Cutting a 12-site piece of the square lattice into fragments: lower bounds in the Hubbard model

The sites, with one orbital each, lie on a square grid:

 1   2   3
     4   5   6   7
         8   9  10
        11  12

The 15 nearest-neighbour bonds are 1–2–3, 4–5–6–7, 8–9–10, 11–12, 2–4, 3–5, 5–8, 6–9, 7–10, 8–11 and 9–12. The Hamiltonian is H = −t Σ hᵢⱼ + U Σ nᵢ↑nᵢ↓, where hᵢⱼ = Σσ (c†ᵢσ cⱼσ + h.c.) hops along a bond. Here t = 1 and U = 6, so energies are in units of t.

We bound E₀, the lowest energy of this finite lattice model with 11 electrons, using interacting pieces of at most six sites.

Bounds are rounded outwards (lower ones down, upper ones up, after a tiny safety margin that can shift even round values), unless marked “about”. Gaps and percentages come from the printed numbers.

From above, the best determinant found gives −5.667 and a Lanczos vector of spin 1/2 over 731,808 determinants gives E₀ ≤ −6.970, with a hopping energy of −10.4. For a lower bound, put xᵢ = nᵢ − 1 and qᵢ = xᵢ²/2. Since Σxᵢ = −1, the on-site terms equal 6Σqᵢ − 3, and any multiple μ(Σxᵢ + 1) can be subtracted. If H is cut into pieces, E₀ is at least the sum of their lowest eigenvalues, each taken over all electron numbers N and spins S (Anderson's bound).

Start with the bonds. Each term is shared equally among those of the 15 pieces that contain it. Here μ = −3. Like pieces share a row.

piece | how many | N, S | energy ≥
−h₁₂ + 6q₁ + 2q₂ + 3x₁ + x₂ | 1 | 1, 1/2 | −1.0001
−h₂₃ + 2q₂ + 3q₃ + x₂ + (3/2)x₃ | 4 | 2, 0 | −1.1249
−h₃₅ + 3q₃ + (3/2)q₅ + (3/2)x₃ + (3/4)x₅ | 4 | 2, 0 | −1.2123
−h₅₆ + (3/2)q₅ + 2q₆ + (3/4)x₅ + x₆ | 4 | 2, 0 | −1.3142
−h₇,₁₀ + 3(q₇ + q₁₀) + (3/2)(x₇ + x₁₀) | 2 | 1, 1/2 or 2, 0 | −1.0001

So E₀ ≥ −1.0001 − 4×1.1249 − 4×1.2123 − 4×1.3142 − 2×1.0001 = −17.6059. The pieces' ground states disagree: ⟨q₂⟩ is 0.122 in {2, 3} but 0.250 in {1, 2} (the symmetry-averaged trial state has 0.109). Moving a little of a term to the piece where it contributes the higher energy raises the sum.

The next table tunes the shares, then adds a free-electron piece that spans the whole graph (its minimum is −Σ|one-electron levels|), and then lets overlapping pieces trade terms Sᵢ·Sⱼ, xᵢxⱼ and longer hops that cancel in the sum. Each entry has its own tuned μ. A piece that lies inside a larger one is dropped. A linking piece is a bond that those rings miss, with its neighbours if that makes at most six.

pieces | how many | sites in each | equal | tuned | free piece | trades | gap/hopping energy | seconds
bonds | 15 | 2 | −17.61 | −17.44 | −12.40 | −12.40 | 52% | 0.6
stars (a site and its neighbours) | 11 | 3–5 | −10.74 | −9.31 | −9.31 | −9.21 | 22% | 1.9
connected triples | 27 | 3 | −12.57 | −11.82 | −10.90 | −10.62 | 35% | 2.9
squares with linking pieces | 5 | 4 | −9.28 | −8.81 | −8.81 | −8.72 | 17% | 0.7
connected sets of four | 45 | 4 | −11.98 | −8.70 | −8.70 | −8.48 | 15% | 11
fused squares (joined in pairs where they share a bond) with linking pieces | 4 | 4–6 | −8.69 | −8.21 | −8.21 | −8.13 | 11% | 3.5

For the fused squares with linking pieces, the three steps remove 28%, 0% and 5% of the equal shares' gap. Without the free piece, the tuned bonds do worse than simply dropping U, which gives about −14.45.

Here is a whole certificate on the fused squares with linking pieces, with the shares from the column “tuned” rounded. Here μ = −1.8, which leaves a constant of −1.2. Copies are images under the symmetries of H. A piece's slack is its mean in the symmetry-averaged trial state less its bound.

piece | copies | N, S | energy ≥ | slack
−h₁₂ − 0.4(h₂₃ + h₂₄) + 6q₁ + 5q₂ + 0.8(q₃ + q₄) + 1.8x₁ + 1.5x₂ + 0.3(x₃ + x₄) | 1 | 3, 1/2 | −0.848 | 0.092
−0.6(h₂₃ + h₂₄) − (h₃₅ + h₄₅) + q₂ + 5.2(q₃ + q₄) + 2.2q₅ + 0.3x₂ + 1.5(x₃ + x₄) + 0.8x₅ | 1 | 4, 0 | −1.719 | 0.399
−0.7h₅₆ − 0.3h₅₈ − (h₆₇ + h₇,₁₀ + h₉,₁₀) − 0.8h₆₉ − 0.2h₈₉ + 1.9q₅ + 4.9q₆ + 6(q₇ + q₁₀) + 1.1q₈ + 3q₉ + 0.5x₅ + 1.5x₆ + 1.8(x₇ + x₁₀) + 0.3x₈ + 0.9x₉ | 2 | 6, 0 | −2.242 | 0.395

So E₀ ≥ −1.2 − 0.848 − 1.719 − 2×2.242 = −8.251. The slacks of all copies add up to 1.281, which is this certificate's gap, and 62% of that lies in the piece on {5, 6, 7, 8, 9, 10} and its image. The best entry in the table of all the cuts gives −8.13 ≤ E₀ ≤ −6.970.